Charge transfer with three strictly correlated electrons on 6 sites of a simple cubic lattice

A finite lattice model has three electrons, at most one per site. The sites are A (0,0,0), B (1,0,0), C (3,0,0), D (4,0,0), E (3,0,1), F (4,0,1). The screened pair energy 200 exp(−r/5)/r is rounded to w = 164, 107, 67, 57, 37, 34, 22, 21 at squared distances r² = 1, 2, 4, 5, 9, 10, 16, 17. For 0 ≤ x ≤ 1 the mean occupations are ρ = A 0.4, B 0.5, C 0.6, D x, E 1 − x, F 0.5. A plan is a mixture of configurations (lists of occupied sites) with these means, and V(x) is the least mean repulsion of any plan.

The pair energies are
    B  C   D   E   F
A 164 37  22  34  21
B     67  37  57  34
C        164 164 107
D            107 164
E                164

Lower bounds. For a potential u on the sites, let c be the least of repulsion minus summed u over the 20 configurations. Averaging over a plan gives V(x) ≥ c + Σ u_i ρ_i(x), a line of slope u_D − u_E. Each u below is optimal at the stated x, and a configuration that attains c is in brackets.
1. At x = 0, u = (0, 53, 233, 146, 280, 200) has c = 235 − 513 = −278 (ACE) and Σuρ = 546.3 − 134x, so V ≥ 268.3 − 134x.
2. At x = 1, u = (0, 45, 245, 272, 178, 212) has c = 223 − 517 = −294 (ACD) and Σuρ = 453.5 + 94x, so V ≥ 159.5 + 94x.
3. Lines 1 and 2 cross at x ≈ 0.48, where u = (0, 43, 277, 200, 270, 200) has c = 235 − 547 = −312 (ACE) and Σuρ = 557.7 − 70x, so V ≥ 245.7 − 70x.
4. Lines 1 and 3 cross at x ≈ 0.35, where u = (0, 43, 223, 146, 270, 200) has c = 235 − 493 = −258 (ACE) and Σuρ = 525.3 − 124x, so V ≥ 267.3 − 124x.
5. Lines 2 and 3 cross at x ≈ 0.53, where u = (0, 43, 277, 270, 212, 212) has c = 223 − 547 = −324 (ACD) and Σuρ = 505.7 + 58x, so V ≥ 181.7 + 58x.
6. Lines 2 and 5 cross at x ≈ 0.62, where u = (0, 43, 243, 270, 178, 212) has c = 223 − 513 = −290 (ACD) and Σuρ = 451.3 + 92x, so V ≥ 161.3 + 92x.

Upper bounds. At both ends, and wherever the highest line changes, a plan attains it:
x = 0: 0.4 ACE + 0.4 BEF + 0.1 BCE + 0.1 CEF costs 0.4·235 + 0.4·255 + 0.1·288 + 0.1·435 = 268.3.
Lines 1 and 4, x = 1/10 = 0.1: 0.4 ACE + 0.3 BEF + 0.1 BCF + 0.1 BDE + 0.1 CEF costs 0.4·235 + 0.3·255 + 0.1·208 + 0.1·201 + 0.1·435 = 254.9.
Lines 4 and 3, x = 21.6/54 = 0.4: 0.4 BDE + 0.3 ACF + 0.1 ACE + 0.1 BCF + 0.1 CEF costs 0.4·201 + 0.3·165 + 0.1·235 + 0.1·208 + 0.1·435 = 217.7.
Lines 3 and 5, x = 64/128 = 0.5: 0.4 ACF + 0.4 BDE + 0.1 BCF + 0.1 CDE costs 0.4·165 + 0.4·201 + 0.1·208 + 0.1·435 = 210.7.
Lines 5 and 6, x = 20.4/34 = 0.6: 0.4 BDE + 0.3 ACF + 0.1 ACD + 0.1 BCF + 0.1 CDF costs 0.4·201 + 0.3·165 + 0.1·223 + 0.1·208 + 0.1·435 = 216.5.
Lines 6 and 2, x = 1.8/2 = 0.9: 0.4 ACD + 0.3 BDF + 0.1 BCF + 0.1 BDE + 0.1 CDF costs 0.4·223 + 0.3·235 + 0.1·208 + 0.1·201 + 0.1·435 = 244.1.
x = 1: 0.4 ACD + 0.4 BDF + 0.1 BCD + 0.1 CDF costs 0.4·223 + 0.4·235 + 0.1·268 + 0.1·435 = 253.5.
Mixing neighbouring plans attains it in between, so V is exact throughout. Its greatest sag below its end-to-end chord is 50.2, and relative to that the largest gap was 16% with 2 lines, 6.5% with 3 or 4 and 1.1% with 5.

At a kink two potentials are optimal, so their difference stops a combination of counts n from fluctuating:
x | slope | in every optimal plan
0.1 | −134 → −124 | n(ADF) = 1
0.4 | −124 → −70 | n(CD) = 1
0.5 | −70 → 58 | 35n(D) + 6n(F) − 29n(E) = 6, and also n(DF) = 1
0.6 | 58 → 92 | n(CE) = 1
0.9 | 92 → 94 | n(BCD) = 2
For any bias b between −70 and 58, V(x) − bx is least at x = 0.5.